Bounds on the spread of a 8a₁ hole in H₃CCu

H₃CCu has C–Cu in that order along the threefold axis z, and one H in the yz plane. It has C–H = 1.10 Å, C–Cu = 1.90 Å and ∠HCCu = 109°. Ĥ is the Coulomb Hamiltonian of 8 electrons (30 more are frozen) in 8 orbitals: 8a₁² 5e⁴ 9a₁² of Hartree–Fock (RHF) in def2-TZVP, and the span of their 4 most occupied MP2 natural virtuals. Its rounded integrals define a finite-basis problem, not the continuum one. Energies are in eV, with totals counted from E(RHF) = −1678.520 Eh. The Fock levels are 8a₁ −13.33 (88% on Cu), 5e −12.76 (51% on Cu), 9a₁ −8.37 (61% on C), 10a₁ 9.57 (67% on Cu), 6e 26.89 and 11a₁ 39.54. Percentages are uncertified weights of orbitals on sets of like atoms and, below, of vectors in excitations i → a of the RHF determinant (only the largest are listed).

ψ is the lowest of 924 ¹A′ states (in Cs). An electron is suddenly removed from 8a₁. Bound the probability F(t) that the ion is left less than t above ψ, from k Lanczos steps on the normalized hole state. Their diagonal and off-diagonal elements a_k and b_k are fixed by its first 2k energy moments (ψ comes from an untimed, verified diagonalization). Bounds are rounded outwards. Widths are taken from the printed bounds; other table entries, intermediate steps and diagnostics use unrounded values.

The 8a₁ spin orbital has occupation 0.9890, and its hole spreads over 1204 ²A′ states with mean a₁ = 14.142, against Koopmans' 13.33. The variance, b₁² = 10.783², is 46% 8a₁ 5e → 6e, 16% 8a₁² → 11a₁ and 14% 8a₁² → 10a₁. By Cantelli, F(2) ≤ 10.783²/(10.783² + 12.142²) < 0.442 and F(38) ≥ 23.858²/(10.783² + 23.858²) ≈ 0.830.

With a₂ = 53.959 and b₂ = 19.644, the orthonormal polynomials at t = 20 are p₁ = 5.858/10.783 = 0.5433 and p₂ = (−33.959×0.5433 − 10.783)/19.644 = −1.4881. So a line at 20 can hold at most 1/(1 + 0.5433² + 1.4881²) ≈ 0.285. It does so when the Lanczos matrix is extended to 3×3 with the diagonal element 20 − 19.644×0.5433/(−1.4881) ≈ 27.2, which gives the rounded weights 0.6819 at 9.2, 0.2849 at 20 and 0.0332 at 66.1. By the Chebyshev–Markov–Stieltjes inequalities, its weight below t, without and with that line, encloses the true one: F(20) is in [0.681, 0.967]. No gap is needed.

The chain goes on with (a, b) = (80.8, 32.3), (85.2, 45.6), …, and 32 steps take 39 ms. The table bounds F(t), and its last row the most that any cell of a fine partition of the energy axis can hold:
t | k = 1 | k = 2 | k = 4 | k = 8 | k = 16 | k = 32
2 | [0, 0.442] | [0, 0.123] | [0, 0.011] | [0, 0.001] | [0, 0.001] | [0, 0.001]
8 | [0, 0.756] | [0, 0.516] | [0, 0.136] | [0, 0.035] | [0, 0.031] | [0.028, 0.029]
11 | [0, 0.922] | [0, 0.916] | [0, 0.914] | [0.027, 0.901] | [0.038, 0.897] | [0.894, 0.895]
14 | [0, 1] | [0.175, 0.961] | [0.687, 0.925] | [0.795, 0.913] | [0.889, 0.898] | [0.894, 0.895]
17 | [0.065, 1] | [0.502, 0.965] | [0.829, 0.928] | [0.858, 0.919] | [0.893, 0.901] | [0.894, 0.895]
20 | [0.227, 1] | [0.681, 0.967] | [0.866, 0.931] | [0.879, 0.923] | [0.894, 0.910] | [0.900, 0.901]
26 | [0.547, 1] | [0.822, 0.972] | [0.890, 0.940] | [0.898, 0.932] | [0.907, 0.923] | [0.917, 0.919]
38 | [0.830, 1] | [0.897, 0.986] | [0.906, 0.976] | [0.915, 0.963] | [0.926, 0.949] | [0.939, 0.942]
any one line | ≤ 1 | ≤ 0.96 | ≤ 0.92 | ≤ 0.90 | ≤ 0.87 | ≤ 0.87

Diagonalization (uncertified) finds the main lines 0.028 at 7.94 (91% 9a₁ hole), 0.87 at 10.97 (86% 8a₁ hole), 0.020 at 34.10 (67% 8a₁² → 10a₁) and 0.029 at 46.50 (37% 8a₁ 5e → 6e). By k = 32, at least 13% of the 8a₁ hole is provably outside its strongest line.

For each hole, the same bounds on F at a window's two ends bound the weight in it:
hole | occupation | a₁ | b₁ | k | heaviest Ritz line | window | weight in it
8a₁ | 0.989 | 14.14 | 10.78 | 32 | 0.866 at 10.97 | 9 to 13 | [0.865, 0.867]
5e | 0.996 | 13.35 | 6.26 | 32 | 0.943 at 12.07 | 10 to 14 | [0.942, 0.943]
9a₁ | 0.986 | 8.92 | 4.66 | 32 | 0.921 at 7.94 | 6 to 10 | [0.921, 0.922]